Stretching zero-point energy of FSeCl

Consider the 2 bonds of FSeCl, leaving out all other motion: 1 is Se–F (1.761 Å, a = 1.83 Å⁻¹); 2 is Se–Cl (2.161 Å, a = 1.51 Å⁻¹). With Δrᵢ a bond's extension and aᵢ its Morse parameter, let xᵢ = aᵢΔrᵢ ∈ ℝ, pᵢ = −i∂/∂xᵢ and yᵢ = 1 − exp(−xᵢ). Wilson's kinetic matrix and B3LYP/def2-TZVPP force constants, rounded and without couplings under 0.4%, give symmetric matrices g and f. In cm⁻¹, H = p·gp + y·fy, with

p·gp = 3.68p₁² + 1.58p₂² − 0.19p₁p₂,
y·fy = 29200y₁² + 27400y₂² + 5000y₁y₂.

Bound its lowest eigenvalue E. All claims are about this model, not about experiment.

Bounds, including any figure marked "at least" or "at most", are rounded outwards (lower ones down, upper ones up); within lower bounds, ε and d·η/2 are rounded up, and the bonds' energies down, while the full N is shrunk slightly. The percentages below come from the printed numbers.

Uncoupled, each bond would be a Morse oscillator with energy √(gᵢᵢfᵢᵢ) − gᵢᵢ/4, in all 326.8848 + 207.6723 = 534.5571. Since |2gᵢⱼpᵢpⱼ| ≤ ε(gᵢᵢpᵢ² + gⱼⱼpⱼ²) for ε = |gᵢⱼ|/√(gᵢᵢgⱼⱼ), and likewise for f, paying for the cross terms leaves the shares (0.96, 0.96) of the gᵢᵢ and (0.911, 0.911) of the fᵢᵢ. So E ≥ 305.67 + 194.2 = 499.87, and with one quantum in bond 2 the next level is at least 885.99.

Completing a square with any vector field F(x) gives p·gp ≥ div F − F·g⁻¹F. Take F = N(y − η) for a matrix N with diagonal d, so that div F = Σdᵢ(1 − yᵢ), and put η = f⁻¹d/2. What remains is a quadratic form, and

E ≥ tr N − d·η/2 whenever f − Nᵀg⁻¹N ⪰ 0.

For N = diag(320.7, 201.2) that matrix has the pivots 1210, 13.5, and E ≥ 521.9 − 1.16. The choice N = √(gf) makes the matrix vanish. Its trace is half the sum of the harmonic frequencies 414.4, 655.3, which before their rounding is at least 534.8313. It has d = (327.40, 207.43) and η = (0.00532, 0.00330), whose unrounded values give d·η/2 ≤ 1.2137. A rounded version that passes the test exactly is N = [327.39, 12.33; 2.2, 207.43], which gives 533.606.

From above, take the product of exp(−bᵢ(1 − mᵢ)xᵢ + bᵢyᵢ), with b = (89.08, 131.7) and means ⟨y⟩ = m = (0.00533, 0.00331). Its energy is 266.73 (kinetic) + 266.70 (variances) + 1.22 (m·fm). Ritz's method multiplies it by polynomials in y. Each distance below is to the best opposite bound, 533.619315 or 533.619317, relative to the anharmonic correction 1.2137.

method | bound | distance | time
N diagonal | ≥ 520.74 | 1060% | 20 ms
N full (4 entries) | ≥ 533.6176 | 0.14% | 1 ms
degree 0 (1 function) | ≤ 534.7 | 89% | 10 ms
degree 2 (6 functions) | ≤ 533.6252 | 0.48% | 10 ms
degree 4 (15 functions) | ≤ 533.619352 | 0.0030% | 10 ms
degree 6 (28 functions) | ≤ 533.619317 | 0.00016% | 10 ms

Temple's inequality, with the variance 0.0004177 at degree 6 and the next level's bound 885.99, gives E ≥ 533.619315. That beats the full N. So 533.619315 ≤ E ≤ 533.619317 for FSeCl, and the uncoupled value is too high by at least 0.93.

Relative to the diagonal, bonds 1 and 2 are coupled by −0.039 in g and 0.088 in f, and their y's have correlation −0.062 in the Ritz state. Ignoring it costs at most 13 from below (N diagonal) and at most 1.1 from above (a product).

Gaps and ratios use the printed bounds unless stated. Intermediate decimals and uncertified values are each rounded from full precision. The final lower bound is from Temple's inequality. The rounded N that is printed proves less.